Two strictly correlated electrons in a dome-shaped cloud with a Gaussian core

In continuous three-dimensional space, two electrons have a density ρ that is the sum of a part ∝ exp(−r²), holding 0.5, and a part ∝ (1 − r²/16)³ for r < 4, holding 1.5. Pairs at distance d repel with w = 1/d. V is the least mean repulsion of any plan, a joint distribution of the two positions with density ρ.

Bounds on the repulsion are rounded outwards (lower ones down, upper ones up). Gaps come from the printed numbers.

The distance is at most r₁ + r₂, with equality on opposite sides of the centre. Its mean is therefore at most ∫rρ ≈ 0.5·1.128 + 1.5·1.96875 ≈ 3.517, and as w is falling and convex, V ≥ w(∫rρ) ≥ 0.284. Placing the second electron at −r₁ gives V ≤ ∫ρ/(4r) ≤ 0.372. Convexity also makes it best to match small radii with large ones, since swapping partners brings two distances closer together whenever one pair has both larger radii. With N(r) the mean number within r, the optimal plan has N(r₁) = t and N(r₂) = 2 − t, for t uniform in (0, 1). The two radii meet at r = 1.72.

To bound its energy, cut t into K equal slices. Since w is convex, a pair's mean repulsion in a slice is at least w at its mean distance (Jensen), and at most the chord of w there, drawn across all distances that the positions' ranges allow (w at the least, if they are unbounded). For K = 5, with the chords from unrounded radii:
t | inner radius | outer radius | mean distance | repulsion ≥ | ≤
0 to 0.2 | 0 to 0.790 | 2.78 to ∞ | 0.5744 + 3.073 | 0.2741 | 0.3592
0.2 to 0.4 | 0.790 to 1.06 | 2.45 to 2.78 | 0.9311 + 2.608 | 0.2825 | 0.2847
0.4 to 0.6 | 1.06 to 1.29 | 2.18 to 2.45 | 1.18 + 2.31 | 0.2865 | 0.2880
0.6 to 0.8 | 1.29 to 1.51 | 1.95 to 2.18 | 1.398 + 2.064 | 0.2888 | 0.2902
0.8 to 1 | 1.51 to 1.72 | 1.72 to 1.95 | 1.6144 + 1.8342 | 0.2899 | 0.2912

Averaging over the slices, with the last upper bound standing for V in gap/V:
K | V ≥ | V ≤ | gap/V | time
1 | 0.284 | 0.581 | 104% | <0.01 s
2 | 0.284 | 0.365 | 28% | <0.01 s
5 | 0.28436 | 0.30266 | 6.4% | 0.01 s
20 | 0.28444 | 0.28676 | 0.82% | 0.03 s
100 | 0.284442 | 0.284682 | 0.084% | 0.1 s
500 | 0.2844425 | 0.2844692 | 0.0094% | 0.7 s

The dual certificate is the Kantorovich potential u, with u′(r) = w′(r + f), where f is the partner's radius, and u(∞) = 0. Then u(r₁) + u(r₂) − w(d) is greatest on the plan, where it equals 0.557, so V = ∫ρu − 0.557. Uncertified values:
r | N(r) | f | w(r + f) | u(r) | u(f)
0.27 | 0.010 | 3.50 | 0.265 | 0.539 | 0.283
0.47 | 0.050 | 3.21 | 0.272 | 0.525 | 0.304
0.71 | 0.152 | 2.89 | 0.278 | 0.507 | 0.329
0.93 | 0.297 | 2.608 | 0.283 | 0.489 | 0.351
1.1 | 0.433 | 2.40 | 0.286 | 0.476 | 0.367
1.3 | 0.610 | 2.17 | 0.288 | 0.459 | 0.386
1.5 | 0.794 | 1.95 | 0.290 | 0.443 | 0.404
1.6 | 0.887 | 1.85 | 0.290 | 0.434 | 0.413
1.8 | 1.070 | 1.65 | 0.290 | 0.417 | 0.430
2.1 | 1.331 | 1.36 | 0.289 | 0.392 | 0.454
2.4 | 1.565 | 1.10 | 0.286 | 0.367 | 0.476
2.9 | 1.853 | 0.701 | 0.278 | 0.328 | 0.507